Anticommuting sets for the Majorana–Hubbard model on a graph of six sites and nine bonds

The γᵢ are Hermitian, with γᵢγⱼ + γⱼγᵢ = 2δᵢⱼ, and act on 8 states, of both fermion parities. A string is a Hermitian product such as iγ₁γ₂, and squares to 1. Enclose the lowest eigenvalue E₀ of
  (a) H = −2iγ₁γ₂ + iγ₂γ₃ − 2iγ₂γ₄ + iγ₂γ₅ − 2iγ₂γ₆ + iγ₃γ₆ + iγ₄γ₅ − 2iγ₄γ₆ + iγ₅γ₆ − 2γ₂γ₃γ₄γ₅ − 2γ₂γ₃γ₄γ₆ − 2γ₃γ₄γ₅γ₆
  (b) H = iγ₁γ₂ + iγ₂γ₃ + iγ₂γ₄ + iγ₂γ₅ + iγ₂γ₆ − iγ₃γ₆ − iγ₄γ₅ + iγ₄γ₆ + iγ₅γ₆ − 2γ₁γ₂γ₅γ₆ + γ₂γ₃γ₄γ₅ + 2γ₂γ₃γ₅γ₆

Bounds are rounded outwards (lower ones down, upper ones up). Percentages come from the rounded numbers as printed.

(a) Giving each term its own lowest eigenvalue, E₀ ≥ −19. These terms anticommute:
  iγ₁γ₂ with iγ₂γ₃, iγ₂γ₄, iγ₂γ₅, iγ₂γ₆, γ₂γ₃γ₄γ₅, γ₂γ₃γ₄γ₆
  iγ₂γ₃ with iγ₂γ₄, iγ₂γ₅, iγ₂γ₆, iγ₃γ₆, γ₃γ₄γ₅γ₆
  iγ₂γ₄ with iγ₂γ₅, iγ₂γ₆, iγ₄γ₅, iγ₄γ₆, γ₃γ₄γ₅γ₆
  iγ₂γ₅ with iγ₂γ₆, iγ₄γ₅, iγ₅γ₆, γ₂γ₃γ₄γ₆, γ₃γ₄γ₅γ₆
  iγ₂γ₆ with iγ₃γ₆, iγ₄γ₆, iγ₅γ₆, γ₂γ₃γ₄γ₅, γ₃γ₄γ₅γ₆
  iγ₃γ₆ with iγ₄γ₆, iγ₅γ₆, γ₂γ₃γ₄γ₅
  iγ₄γ₅ with iγ₄γ₆, iγ₅γ₆, γ₂γ₃γ₄γ₆
  iγ₄γ₆ with iγ₅γ₆, γ₂γ₃γ₄γ₅
  iγ₅γ₆ with γ₂γ₃γ₄γ₅, γ₂γ₃γ₄γ₆
  γ₂γ₃γ₄γ₅ with γ₂γ₃γ₄γ₆, γ₃γ₄γ₅γ₆
  γ₂γ₃γ₄γ₆ with γ₃γ₄γ₅γ₆
A sum Σ aP of mutually anticommuting strings squares to Σ a², so it is at least −√(Σ a²). Splitting the terms into such groups,
  −2iγ₁γ₂ + iγ₂γ₃ − 2iγ₂γ₄ + iγ₂γ₅ − 2iγ₂γ₆ ≥ −√(4 + 1 + 4 + 1 + 4) = −√14
  −2γ₂γ₃γ₄γ₅ − 2γ₂γ₃γ₄γ₆ − 2γ₃γ₄γ₅γ₆ ≥ −√(4 + 4 + 4) = −2√3
  iγ₃γ₆ − 2iγ₄γ₆ + iγ₅γ₆ ≥ −√(1 + 4 + 1) = −√6
  iγ₄γ₅ ≥ −1
and E₀ ≥ −1 − 2√3 − √6 − √14 ≥ −10.6553.

Putting a = ⟨P⟩ gives Σ⟨P⟩² ≤ 1 on any such set. These inequalities can be added with weights, even where the sets overlap. The weighted sets
  5 × {iγ₁γ₂, iγ₂γ₃, iγ₂γ₄, iγ₂γ₅, iγ₂γ₆}
  2 × {iγ₂γ₄, iγ₄γ₅, iγ₄γ₆}
  1 × {iγ₂γ₅, iγ₄γ₅, iγ₅γ₆, γ₂γ₃γ₄γ₆}
  4 × {iγ₂γ₆, iγ₃γ₆, iγ₄γ₆, iγ₅γ₆, γ₂γ₃γ₄γ₅}
  5 × {γ₂γ₃γ₄γ₅, γ₂γ₃γ₄γ₆, γ₃γ₄γ₅γ₆}
add up to 5⟨iγ₁γ₂⟩² + 5⟨iγ₂γ₃⟩² + 7⟨iγ₂γ₄⟩² + 6⟨iγ₂γ₅⟩² + 9⟨iγ₂γ₆⟩² + 4⟨iγ₃γ₆⟩² + 3⟨iγ₄γ₅⟩² + 6⟨iγ₄γ₆⟩² + 5⟨iγ₅γ₆⟩² + 9⟨γ₂γ₃γ₄γ₅⟩² + 6⟨γ₂γ₃γ₄γ₆⟩² + 5⟨γ₃γ₄γ₅γ₆⟩² ≤ 17. By Cauchy–Schwarz, with each squared coupling divided by its coefficient in that sum,
  ⟨H⟩² ≤ 17·(4/5 + 1/5 + 4/7 + 1/6 + 4/9 + 1/4 + 1/3 + 4/6 + 1/5 + 4/9 + 4/6 + 4/5) = 23749/252,
so E₀ ≥ −9.7079.

For an upper bound, start from the state with iγ₁γ₂ = iγ₃γ₅ = iγ₄γ₆ = 1. With c = cos θ and s = sin θ, U = exp(iθG/2) has U†PU = cP + i·sPG if P anticommutes with G. Apply U in turn for
  G = iγ₂γ₆, c₁ = 4/5, s₁ = 3/5
  G = iγ₁γ₃, c₂ = 15/17, s₂ = 8/17
  G = iγ₁γ₆, c₃ = 12/13, s₃ = −5/13
Only products of the fixed strings have nonzero means in the starting state, so ⟨iγ₁γ₂⟩ = ⟨γ₃γ₄γ₅γ₆⟩ = c₁c₂c₃ = 144/221, ⟨iγ₂γ₃⟩ = −c₁s₂ = −32/85, ⟨iγ₂γ₄⟩ = s₁ = 3/5, ⟨iγ₂γ₅⟩ = ⟨iγ₄γ₅⟩ = 0, ⟨iγ₂γ₆⟩ = −c₁c₂s₃ = 60/221, ⟨iγ₃γ₆⟩ = s₁s₂c₃ = 288/1105, ⟨iγ₄γ₆⟩ = c₁c₃ = 48/65, ⟨iγ₅γ₆⟩ = s₂s₃ = −40/221, ⟨γ₂γ₃γ₄γ₅⟩ = s₁c₂ = 9/17, ⟨γ₂γ₃γ₄γ₆⟩ = s₂c₃ = 96/221. This gives ⟨H⟩ = −2·(144/221) − 32/85 − 2·(3/5) − 2·(60/221) + 288/1105 − 2·(48/65) − 40/221 − 2·(9/17) − 2·(96/221) − 2·(144/221) = −8896/1105 ≤ −8.0506.

Hence −9.7079 ≤ E₀ ≤ −8.0506, a gap of 21% of the trial energy's depth below the spectrum's mean (at 0). Numerically (uncertified) E₀ ≈ −8.1799, so the lower bound has 92% of the slack. In the numerical ground state the sets have Σ⟨P⟩² ≈ 1.00, 0.89, 0.23, 1.00, 0.91. Equality in the bound would need, among other things, ⟨iγ₃γ₆⟩ ≈ −0.44, ⟨iγ₄γ₅⟩ ≈ −0.58 and ⟨iγ₂γ₆⟩ ≈ 0.39, where that state has 0.21, 0.02 and 0.21.

(b) Term by term, E₀ ≥ −14. These terms anticommute:
  iγ₁γ₂ with iγ₂γ₃, iγ₂γ₄, iγ₂γ₅, iγ₂γ₆, γ₂γ₃γ₄γ₅, γ₂γ₃γ₅γ₆
  iγ₂γ₃ with iγ₂γ₄, iγ₂γ₅, iγ₂γ₆, iγ₃γ₆, γ₁γ₂γ₅γ₆
  iγ₂γ₄ with iγ₂γ₅, iγ₂γ₆, iγ₄γ₅, iγ₄γ₆, γ₁γ₂γ₅γ₆, γ₂γ₃γ₅γ₆
  iγ₂γ₅ with iγ₂γ₆, iγ₄γ₅, iγ₅γ₆
  iγ₂γ₆ with iγ₃γ₆, iγ₄γ₆, iγ₅γ₆, γ₂γ₃γ₄γ₅
  iγ₃γ₆ with iγ₄γ₆, iγ₅γ₆, γ₁γ₂γ₅γ₆, γ₂γ₃γ₄γ₅
  iγ₄γ₅ with iγ₄γ₆, iγ₅γ₆, γ₁γ₂γ₅γ₆, γ₂γ₃γ₅γ₆
  iγ₄γ₆ with iγ₅γ₆, γ₁γ₂γ₅γ₆, γ₂γ₃γ₄γ₅, γ₂γ₃γ₅γ₆
  iγ₅γ₆ with γ₂γ₃γ₄γ₅
  γ₁γ₂γ₅γ₆ with γ₂γ₃γ₅γ₆
  γ₂γ₃γ₄γ₅ with γ₂γ₃γ₅γ₆
Grouping the terms,
  iγ₁γ₂ + iγ₂γ₃ + iγ₂γ₅ ≥ −√(1 + 1 + 1) = −√3
  iγ₂γ₄ − iγ₄γ₅ + iγ₄γ₆ − 2γ₁γ₂γ₅γ₆ + 2γ₂γ₃γ₅γ₆ ≥ −√(1 + 1 + 1 + 4 + 4) = −√11
  γ₂γ₃γ₄γ₅ + iγ₂γ₆ − iγ₃γ₆ + iγ₅γ₆ ≥ −√(1 + 1 + 1 + 1) = −2
and E₀ ≥ −2 − √3 − √11 ≥ −7.0487.

The weighted sets
  3 × {iγ₁γ₂, iγ₂γ₃, iγ₂γ₄, iγ₂γ₅, iγ₂γ₆}
  3 × {iγ₂γ₆, iγ₃γ₆, iγ₄γ₆, iγ₅γ₆, γ₂γ₃γ₄γ₅}
  5 × {iγ₂γ₄, iγ₄γ₅, iγ₄γ₆, γ₁γ₂γ₅γ₆, γ₂γ₃γ₅γ₆}
add up to 3⟨iγ₁γ₂⟩² + 3⟨iγ₂γ₃⟩² + 8⟨iγ₂γ₄⟩² + 3⟨iγ₂γ₅⟩² + 6⟨iγ₂γ₆⟩² + 3⟨iγ₃γ₆⟩² + 5⟨iγ₄γ₅⟩² + 8⟨iγ₄γ₆⟩² + 3⟨iγ₅γ₆⟩² + 5⟨γ₁γ₂γ₅γ₆⟩² + 3⟨γ₂γ₃γ₄γ₅⟩² + 5⟨γ₂γ₃γ₅γ₆⟩² ≤ 11. By Cauchy–Schwarz,
  ⟨H⟩² ≤ 11·(1/3 + 1/3 + 1/8 + 1/3 + 1/6 + 1/3 + 1/5 + 1/8 + 1/3 + 4/5 + 1/3 + 4/5) = 2783/60,
so E₀ ≥ −6.8106.

For an upper bound, start from the state with iγ₃γ₄ = iγ₂γ₅ = −1, iγ₁γ₆ = 1. Apply U in turn for
  G = iγ₁γ₃, c₁ = 21/29, s₁ = 20/29
  G = γ₃γ₄γ₅γ₆, c₂ = 12/13, s₂ = 5/13
  G = iγ₂γ₆, c₃ = 12/13, s₃ = −5/13
Then ⟨iγ₁γ₂⟩ = −c₁c₂s₃ = 1260/4901, ⟨iγ₂γ₃⟩ = s₁s₃ = −100/377, ⟨iγ₂γ₄⟩ = −s₁s₂c₃ = −1200/4901, ⟨iγ₂γ₅⟩ = −c₂c₃ = −144/169, ⟨iγ₂γ₆⟩ = −c₁s₂ = −105/377, ⟨iγ₃γ₆⟩ = s₁c₃ = 240/377, ⟨iγ₄γ₅⟩ = 0, ⟨iγ₄γ₆⟩ = s₁s₂s₃ = −500/4901, ⟨iγ₅γ₆⟩ = c₂s₃ = −60/169, ⟨γ₁γ₂γ₅γ₆⟩ = c₁ = 21/29, ⟨γ₂γ₃γ₄γ₅⟩ = −c₁c₂c₃ = −3024/4901, ⟨γ₂γ₃γ₅γ₆⟩ = −s₁c₂ = −240/377. This gives ⟨H⟩ = 1260/4901 − 100/377 − 1200/4901 − 144/169 − 105/377 − 240/377 − 500/4901 − 60/169 − 2·(21/29) − 3024/4901 + 2·(−240/377) ≤ −5.8157.

Hence −6.8106 ≤ E₀ ≤ −5.8157, a gap of 17% of the trial energy's depth below the spectrum's mean (at 0). Numerically E₀ ≈ −6.0000, so the lower bound has 81% of the slack. In the ground state the sets have Σ⟨P⟩² ≈ 1.00, 1.00, 1.00. Equality in the bound would need, among other things, ⟨iγ₁γ₂⟩ ≈ −0.54, ⟨iγ₄γ₅⟩ ≈ 0.32 and ⟨iγ₅γ₆⟩ ≈ −0.54, where that state has 0.12, −0.04 and −0.35.